Ising model on the Shastry–Sutherland lattice, with J₁, J₂, J₃ and J₆

The infinite Shastry–Sutherland lattice has sites (1,−2), (−2,−1), (2,1), (−1,2), repeated with periods (6,0) and (0,6), with metric R² = x² + y². Each site has a spin σ = ±1, and H = Σ J σᵢσⱼ, counting each pair once, with couplings labelled by symmetry class.

class | R² | example | pairs per site
1 | 8 | (4,−1) to (2,1) | 1/2
2 | 10 | (2,1) to (−1,2) | 2
3 | 20 | (−2,−1) to (2,1) | 1
6 | 36 | (−4,1) to (2,1) | 2

Bound the ground-state energy per site, E₀, for (J₁, J₂, J₃, J₆) = (3, 3, 1, 1), (5, −5, 3, 1), (20, 16, 7, 1), (3, −3, 1, 1), (1, −1, 1, 1), (1, 1, −1, 1) and (5, 3, 2, −1).

With spatial averages C = ⟨σᵢσⱼ⟩, the energy per site is E = (1/2)J₁C₁ + 2J₂C₂ + J₃C₃ + 2J₆C₆. An inequality that holds in every state of a small cluster can be averaged over all the cluster's symmetry images. That makes it a linear constraint on these moments in any configuration, periodic or not. Below, a, b, c, … are the values on a cluster's sites, in order, and brackets give the classes of their pairs. Each step adds a constraint that the last optimum violates, and minimizes E again. The steps were picked from a wider search, with the final certificate known.

For (3, 3, 1, 1), E = (3/2)C₁ + 6C₂ + C₃ + 2C₆. Term by term, E ≥ −21/2 at the moments (C₁, C₂, C₃, C₆) = (−1, −1, −1, −1).
On the triangle a (1,−2), b (2,1), c (1,4) [ab, bc in class 2; ac in 6], ⟨(a+b+c)²⟩ = 3 + 4C₂ + 2C₆ ≥ 1, as the sum is odd, so L₁ = 1 + 2C₂ + C₆ ≥ 0. It was −2 at the last optimum; now linear programming gives E ≥ −13/2 at (−1, −1, −1, 1).
On the triangle a (2,1), b (−1,2), c (1,4) [bc in 1; ab, ac in 2], (a+b+c)² ≥ 1 gives L₂ = 1 + C₁ + 2C₂ ≥ 0. It was −2; now E ≥ −9/2 at (−1, 0, −1, −1).
On (1,−2), (−1,2), (1,4) [bc in 1; ab in 3; ac in 6], (a+b+c)² ≥ 1 gives L₃ = 1 + C₁ + C₃ + C₆ ≥ 0. It was −2; now E ≥ −4 at (0, −1/2, −1, 0).
On (1,−2), (2,1), (−1,2) [ab, bc in 2; ac in 3], (a+b+c)² ≥ 1 gives L₄ = 1 + 2C₂ + C₃ ≥ 0. It was −1; now E ≥ −7/2 at (−1/3, −1/3, −1/3, −1/3).
On (4,−1), (−1,2), (1,4) [bc in 1; ab, ac in a further class 5, with R² = 34], (b+c−a)² ≥ 1 gives 1 + C₁ − 2C₅ ≥ 0. On a (1,−2), b (−2,−1), c (2,1), d (−1,2), e (1,4) [de in 1; ab, ac, bd, cd, ce in 2; ad, bc in 3; be in 5; ae in 6], ⟨(a+b+c+d+e)²⟩ = 5 + 2C₁ + 10C₂ + 4C₃ + 2C₆ + 2C₅ ≥ 1, so 2 + C₁ + 5C₂ + 2C₃ + C₆ + C₅ ≥ 0. Adding these two with weights 1 and 2 cancels C₅ and leaves L₅ = 5 + 3C₁ + 10C₂ + 4C₃ + 2C₆ ≥ 0. It was −4/3; now E ≥ −13/4 at (−1/2, −1/4, 0, −1/2).
The certificate is E + 13/4 = (11/8)L₁ + (11/16)L₂ + (1/4)L₃ + (3/16)L₅, in which no term is negative. From above, a search of periodic cells suggests σ = −1 only where 2x + 3y ≡ 1, 2, 7, 11, 16, 17, 20, 22 mod 24 (16-site cell). Per cell 6 of 8, 20 of 32, 8 of 16 and 24 of 32 pairs are antiparallel, which matches the optimum, so E₀ = −13/4.
Relative to the ordering energy (a uniformly random configuration’s energy minus this one’s), 13/4, the gap went 223%, 100%, 38%, 23%, 7.7%, 0, and dropping one constraint reopens it to 69% (L₁), 18% (L₂), 7.7% (L₃) or 7.7% (L₅). For general couplings the multipliers are (2J₂ + 12J₆ − J₁ − 4J₃)/8 on L₁, (7J₁ + 2J₂ − 12J₃ − 4J₆)/16 on L₂, (J₁ − 2J₂ + 4J₆)/4 on L₃ and (2J₂ + 4J₃ − J₁ − 4J₆)/16 on L₅. Varying J₆ alone, the proof holds for 3/4 ≤ J₆ ≤ 7/4. Below 3/4 the structure is beaten by σ = −1 only where y ≡ 1, 5, 8, 10 mod 12 (8-site cell), with moments (0, −1/2, 0, 0). Above 7/4 it is beaten by σ = −1 only where 3x + y ≡ 1, 11 mod 12 (8-site cell), with moments (−1, 0, 1, −1).

For (5, −5, 3, 1), E = (5/2)C₁ − 10C₂ + 3C₃ + 2C₆. With L₁ to L₅, E ≥ −27/2 at (−1, 1, −1, 1).
On the sites of L₄, (a−b+c)² ≥ 1 gives L₆ = 1 − 2C₂ + C₃ ≥ 0. It was −2; now E ≥ −23/2 at (−1, 1, 1, −1).
On the sites of L₁, (a−b+c)² ≥ 1 gives L₇ = 1 − 2C₂ + C₆ ≥ 0. It was −2; now E ≥ −15/2 at (−1, 1, 1, 1).
On the sites of L₂, (b+c−a)² ≥ 1 gives L₈ = 1 + C₁ − 2C₂ ≥ 0. It was −2; now E ≥ −35/6 at (−1/3, 1/3, −1/3, −1/3).
On (4,−1), (−1,2), (1,4) [bc in 1; ab, ac in 5], (a+b+c)² ≥ 1 gives 1 + C₁ + 2C₅ ≥ 0. On a (1,−2), b (−2,−1), c (2,1), d (−1,2), e (1,4) [de in 1; ab, ac, bd, cd, ce in 2; ad, bc in 3; be in 5; ae in 6], ⟨(a−b−c+d+e)²⟩ = 5 + 2C₁ − 10C₂ + 4C₃ + 2C₆ − 2C₅ ≥ 1, so 2 + C₁ − 5C₂ + 2C₃ + C₆ − C₅ ≥ 0. Adding these two with weights 1 and 2 cancels C₅ and leaves L₉ = 5 + 3C₁ − 10C₂ + 4C₃ + 2C₆ ≥ 0. It was −4/3; now E ≥ −5 at (0, 1/2, 0, 0).
The certificate is E + 5 = (1/2)L₆ + (3/4)L₇ + (5/8)L₈ + (5/8)L₉. Take σ = −1 only where y ≡ 1, 2, 10, 11 mod 12 (8-site cell). Per cell 2 of 4, 4 of 16, 4 of 8 and 8 of 16 pairs are antiparallel, which matches the optimum, so E₀ = −5.
Relative to the ordering energy, 5, the gap went 170%, 130%, 50%, 17%, 0, and dropping one constraint reopens it to 10% (L₆), 30% (L₇), 17% (L₈) or 17% (L₉). For general couplings the multipliers are (−J₁ − 2J₂ − 4J₆)/2 on L₆, (4J₆ − J₁ − 2J₂ − 2J₃)/4 on L₇, (J₁ − 6J₂ − 6J₃ − 12J₆)/8 on L₈ and (J₁ + 2J₂ + 2J₃ + 4J₆)/8 on L₉. Varying J₆ alone, the proof holds for 1/4 ≤ J₆ ≤ 5/4. Below 1/4 the structure is beaten by σ = −1 only where x ≡ 1 mod 3 (4-site cell), with moments (−1, 0, −1, 1). Above 5/4 it is beaten by σ = −1 only where 2x + 3y ≡ 1, 5, 7, 11, 14, 16, 20, 22 mod 24 (16-site cell), with moments (−1/2, 1/4, 0, −1/2).

For (20, 16, 7, 1), E = 10C₁ + 32C₂ + 7C₃ + 2C₆. With L₁ to L₉, E ≥ −16 at (0, −1/2, 0, 0).
The certificate is E + 16 = (1/2)L₁ + (31/4)L₂ + 4L₄ + (3/4)L₅. Take σ = −1 only where y ≡ 1, 5, 8, 10 mod 12 (8-site cell). Per cell 2 of 4, 12 of 16, 4 of 8 and 8 of 16 pairs are antiparallel, which matches the optimum, so E₀ = −16.
Relative to the ordering energy, 16, dropping one constraint reopens the gap to 6.3% (L₁), 66% (L₂), 25% (L₄) or 6.3% (L₅). As C₆ = (1/2)L₁ − (3/4)L₂ − L₄ + (1/4)L₅, any configuration within ε of E₀ has −(1/4)ε ≤ C₆ ≤ ε.

For (3, −3, 1, 1), E = (3/2)C₁ − 6C₂ + C₃ + 2C₆. With L₁ to L₉, E ≥ −13/4 at (−1/2, 1/4, 0, −1/2).
The certificate is E + 13/4 = (1/4)L₃ + (11/8)L₇ + (11/16)L₈ + (3/16)L₉. Take σ = −1 only where 2x + 3y ≡ 1, 5, 7, 11, 14, 16, 20, 22 mod 24 (16-site cell). Per cell 6 of 8, 12 of 32, 8 of 16 and 24 of 32 pairs are antiparallel, which matches the optimum, so E₀ = −13/4.
Relative to the ordering energy, 13/4, dropping one constraint reopens the gap to 7.7% (L₃), 69% (L₇), 18% (L₈) or 7.7% (L₉). The simpler choice of σ = −1 only where y ≡ 1, 2, 10, 11 mod 12 (8-site cell) has moments (0, 1/2, 0, 0), so the certificate's nonzero term is L₃ = 1, and it lies (1/4)·1 = 1/4 above the lower bound.

For (1, −1, 1, 1), E = (1/2)C₁ − 2C₂ + C₃ + 2C₆. With L₁ to L₉, E ≥ −5/2 at (1, 0, −1, −1).
The certificate is E + 5/2 = (1/2)L₃ + (1/2)L₆ + (1/2)L₇ + (1 + C₆). Take σ = −1 only where x + y ≡ 1 mod 4 (8-site cell). Per cell 0 of 4, 8 of 16, 8 of 8 and 16 of 16 pairs are antiparallel, which matches the optimum, so E₀ = −5/2.
Relative to the ordering energy, 5/2, dropping one constraint reopens the gap to 13% (L₃) or 10% (L₇). Dropping just L₆ costs nothing. The simpler choice of σ = −1 only where x ≡ 1 mod 3 (4-site cell) has moments (−1, 0, −1, 1), so the certificate's nonzero terms are L₇ = 2 and 1 + C₆ = 2, and it lies (1/2)·2 + 2 = 3 above the lower bound.

For (1, 1, −1, 1), E = (1/2)C₁ + 2C₂ − C₃ + 2C₆. With L₁ to L₉, E ≥ −7/2 at (−1, 0, 1, −1).
The certificate is E + 7/2 = L₁ + (1/2)(1 + C₁) + (1 − C₃) + (1 + C₆). Take σ = −1 only where 3x + y ≡ 1, 11 mod 12 (8-site cell). Per cell 4 of 4, 8 of 16, 0 of 8 and 16 of 16 pairs are antiparallel, which matches the optimum, so E₀ = −7/2.
Relative to the ordering energy, 7/2, dropping one constraint reopens the gap to 29% (L₁). As C₂ = (1/2)L₁ − (1/2)(1 + C₆), any configuration within ε of E₀ has −(1/2)ε ≤ C₂ ≤ (1/2)ε.

For (5, 3, 2, −1), E = (5/2)C₁ + 6C₂ + 2C₃ − 2C₆. With L₁ to L₉, E ≥ −13/2 at (−1, 0, −1, 1).
The certificate is E + 13/2 = (5/2)L₂ + (1/2)L₄ + (3/2)(1 + C₃) + 2(1 − C₆). Take σ = −1 only where x ≡ 1 mod 3 (4-site cell). Per cell 2 of 2, 4 of 8, 4 of 4 and 0 of 8 pairs are antiparallel, which matches the optimum, so E₀ = −13/2.
Relative to the ordering energy, 13/2, dropping one constraint reopens the gap to 12% (L₂). Dropping just L₄ costs nothing. For general couplings the multipliers are J₁/2 on L₂, (2J₂ − J₁)/2 on L₄, (J₁ − 2J₂ + 2J₃)/2 on (1 + C₃) and −2J₆ on (1 − C₆). Varying J₆ alone, the proof holds for J₆ ≤ 0.

The searches whose results were kept took 0.6 s.